A lower bound worked in full for H₂AlO, (3e, 3o)

The model geometry is planar C2v, with these bond lengths in Å: Al–O 1.74; each Al–H 1.58. Angle: H1–Al–H2 128°. H is the Coulomb Hamiltonian of 3 electrons in the 3 natural orbitals of a ²B₂ CASSCF/def2-SVP solution, with 10 inner orbitals (7 a₁, 1 b₁, 2 b₂) kept full.

Orbitals (C2v labels; outer means beyond the valence shells):
1 (b₁): O 2pπ
2 (b₂): O 2p
3 (b₁): partly outer O p

With E_pq = Σ_σ a†_pσ a_qσ, and leaving out the constant energy of the nuclei and inner orbitals, H = Σ h_pq E_pq + ½ Σ (pq|rs)(E_pq E_rs − δ_qr E_ps). The integrals below, rounded to whole millihartrees (mEh), define this finite model, whose lower bounds say nothing about the continuum. Those not related to them by permutation symmetry are zero.
h₁₁ = −1857, h₂₂ = −1904, h₃₃ = −776, h₁₃ = −408
(11|11) = 703, (22|22) = 768, (33|33) = 533, (11|22) = 663, (11|33) = 590, (22|33) = 564
(12|12) = 35, (13|13) = 159, (23|23) = 16
(11|13) = 208, (12|23) = 15, (13|22) = 203, (13|33) = 164

Enclose its lowest doublet energy E by a trial state and a certificate short enough to check.

Energy bounds are rounded outwards (lower ones down, upper ones up), and floors on eigenvalues and the certificate's constant are rounded down. Gaps come from the printed energies.

The determinant Φ with occupations |210⟩ has E₀ = 2h₁₁ + h₂₂ + (11|11) + 2(11|22) − (12|12) = −3624. These orthogonal functions have its spin:
E₃₁²Φ/2, with coupling to Φ (13|13) = 159, lies −2h₁₁ + 2h₃₃ − (11|11) + (33|33) − 2(11|22) + 2(22|33) + (12|12) − (23|23) = 1813 above it
E₂₁E₃₂Φ, with squared norm 2 and coupling to Φ −h₁₃ − (11|13) + 2(12|23) − (13|22) = 27
On Φ and these, H − E₀ has the lower triangle [0; 159, 1813; 27, 26, 1703]. The coefficients 1, −0.09, −0.01 give E ≤ −3624 − 14.2576/1.0083 ≤ −3638.14. Full CI, which is numerically exact, gives E ≤ −3638.343, so the correlation energy E₀ − E is 14.343 mEh.

On 3 electrons, H is a sum over pairs of K = (h + h′)/2 + v, where h and h′ act on the pair's two electrons and v is their repulsion. A doublet has on average 1.5 singlet and 1.5 triplet pairs. Each costs at least K's lowest eigenvalue for its spin (the D condition). The normalized pair 11 has 2×(−1857)/2 + 703 = −1154.0, and 12 has (−1857 − 1904)/2 + 663 ± 35. Here are K's blocks, as rounded lower triangles, each with a floor on its eigenvalues that was proved by exact elimination.
Singlet 11, 13, 22, 33: [−1154.0; 5.7, −567.5; 35.0, 21.2, −1136.0; 159.0, −56.6, 16.0, −243.0] ≥ −1197.6
Singlet 12, 23: [−1182.5; 14.0, −760.0] ≥ −1183.0
Triplet 12, 23: [−1252.5; 16.0, −792.0] ≥ −1253.1
Triplet 13: −885.5
So E ≥ −1.5×1197.6 − 1.5×1253.1 ≥ −3676.1, a gap of 263% of the correlation energy.

Holes give the Q condition. The full shell has the Fock elements F₁₁ = −1857 + 703 + 2×663 − 35 + 2×590 − 159 = 1158, F₂₂ = −1904 + 768 + 2×663 − 35 + 2×564 − 16 = 1267, F₃₃ = −776 + 533 + 2×590 − 159 + 2×564 − 16 = 1890 and F₁₃ = 355, and the energy tr(h + F) = −222. Its 3 holes have −F for h and the same repulsion, and form 1.5 singlet and 1.5 triplet pairs.
Singlet 11, 13, 22, 33: [−455.0; 43.1, −775.0; 35.0, 21.2, −499.0; 159.0, −19.1, 16.0, −1357.0] ≥ −1385.5
Singlet 12, 23: [−514.5; 40.5, −998.5] ≥ −1001.9
Triplet 12, 23: [−584.5; −10.5, −1030.5] ≥ −1030.8
Triplet 13: −1093.0
So E ≥ −222 − 1.5×1385.5 − 1.5×1093.0 ≥ −3939.8, a gap of 2102%.

Subtracting squares first does better. Let γ_pq = ⟨E_pq⟩ and Γ_pq,rs = Σ_στ ⟨a†_pσ a†_qτ a_sτ a_rσ⟩ = Γ_qp,sr = Γ_rs,pq in a real state, so that ⟨H⟩ = Σ h_pq γ_pq + ½ Σ (pr|qs) Γ_pq,rs. ‖B‖² is ⟨B†B⟩ summed over any spin components, P†_pq = a†_p↑a†_q↓ + a†_q↑a†_p↓ (one term if p = q), and σ_pq = a†_p σ a_q with Pauli's matrices.
s₁ = ‖σ₁₃ − 0.09σ₃₁ − 0.03σ₂₂‖² = 0.0243γ₁₁ + 0.0027γ₂₂ + 3γ₃₃ − 2.0162Γ₁₃,₁₃ − 1.0081Γ₁₃,₃₁ − 0.0027Γ₂₂,₂₂ + 0.54Γ₁₁,₃₃ + 0.1092Γ₁₂,₂₃ + 0.0546Γ₁₂,₃₂
s₂ = ‖P†₂₂ + 0.3P†₁₁ + 0.03P†₃₃‖² = 1.0909 − 0.09γ₁₁ − γ₂₂ − 0.0009γ₃₃ + 0.045Γ₁₁,₁₁ + 0.5Γ₂₂,₂₂ + 0.00045Γ₃₃,₃₃ + 0.3Γ₁₁,₂₂ + 0.009Γ₁₁,₃₃ + 0.03Γ₂₂,₃₃
s₃ = ‖P†₁₂‖² = 2 − γ₁₁ − γ₂₂ + Γ₁₂,₁₂ + Γ₁₂,₂₁
s₄ = ‖P†₁₁ + 0.85P†₁₃ + 0.09P†₃₃‖² = 2.4531 − 1.7225γ₁₁ − 0.7306γ₃₃ − 1.853γ₁₃ + 0.5Γ₁₁,₁₁ + 0.7225Γ₁₃,₁₃ + 0.7225Γ₁₃,₃₁ + 0.00405Γ₃₃,₃₃ + 1.7Γ₁₁,₁₃ + 0.09Γ₁₁,₃₃ + 0.153Γ₁₃,₃₃

In ⟨H⟩ − 283.5s₁ − 113.9s₂ − 19.7s₃ − 18.3s₄, these coefficients change:
constant: −1.0909×113.9 − 2×19.7 − 2.4531×18.3 ≥ −208.55
γ₁₁: −1857 − 0.0243×283.5 + 0.09×113.9 + 19.7 + 1.7225×18.3 ≈ −1802.42
γ₂₂: −1904 − 0.0027×283.5 + 113.9 + 19.7 ≈ −1771.17
γ₃₃: −776 − 3×283.5 + 0.0009×113.9 + 0.7306×18.3 ≈ −1613.03
γ₁₃: −816 + 1.853×18.3 ≈ −782.09
Γ₁₁,₁₁: 351.5 − 0.045×113.9 − 0.5×18.3 ≈ 337.22
Γ₁₂,₁₂: 663 − 19.7 = 643.3
Γ₁₂,₂₁: 35 − 19.7 = 15.3
Γ₁₃,₁₃: 590 + 2.0162×283.5 − 0.7225×18.3 ≈ 1148.37
Γ₁₃,₃₁: 159 + 1.0081×283.5 − 0.7225×18.3 ≈ 431.57
Γ₂₂,₂₂: 384 + 0.0027×283.5 − 0.5×113.9 ≈ 327.82
Γ₃₃,₃₃: 266.5 − 0.00045×113.9 − 0.00405×18.3 ≈ 266.37
Γ₁₁,₁₃: 416 − 1.7×18.3 = 384.89
Γ₁₁,₂₂: 35 − 0.3×113.9 = 0.83
Γ₁₁,₃₃: 159 − 0.54×283.5 − 0.009×113.9 − 0.09×18.3 ≈ 3.24
Γ₁₂,₂₃: 30 − 0.1092×283.5 ≈ −0.96
Γ₁₂,₃₂: 406 − 0.0546×283.5 ≈ 390.52
Γ₁₃,₃₃: 328 − 0.153×18.3 ≈ 325.2
Γ₂₂,₃₃: 16 − 0.03×113.9 ≈ 12.58
Sharing each, unrounded, among its equal moments gives new integrals, and a new K.
Singlet 11, 13, 22, 33: [−1127.97; −4.35, −127.78; 0.83, 21.21, −1115.53; 3.24, −46.56, 12.58, −1080.28] ≥ −1128.20
Singlet 12, 23: [−1128.19; −0.74, −1112.10] ≥ −1128.23
Triplet 12, 23: [−1158.79; −0.22, −1144.10] ≥ −1158.80
Triplet 13: at least −990.93
So E ≥ −208.55 − 1.5×1128.23 − 1.5×1158.80 ≥ −3639.10, a gap of 5.3%, and with the short trial state −3639.10 ≤ E ≤ −3638.14.

What each square buys, with the weights optimized afresh each time:
square | E ≥ with those up to it | E ≥ with all but it
s₁ | −3663.7 | −3651.9
s₂ | −3655.8 | −3663.6
s₃ | −3642.6 | −3655.8
s₄ | −3639.1 | −3642.6

A semidefinite program over all squares of aa, a†a† and a†a (DQG) certifies −3638.614 (a gap of 1.9%, in 0.01 s). Adding T1 and T2′, the sums of two squares of cubic operators whose three-electron terms cancel, gives −3638.344 (exact but for rounding).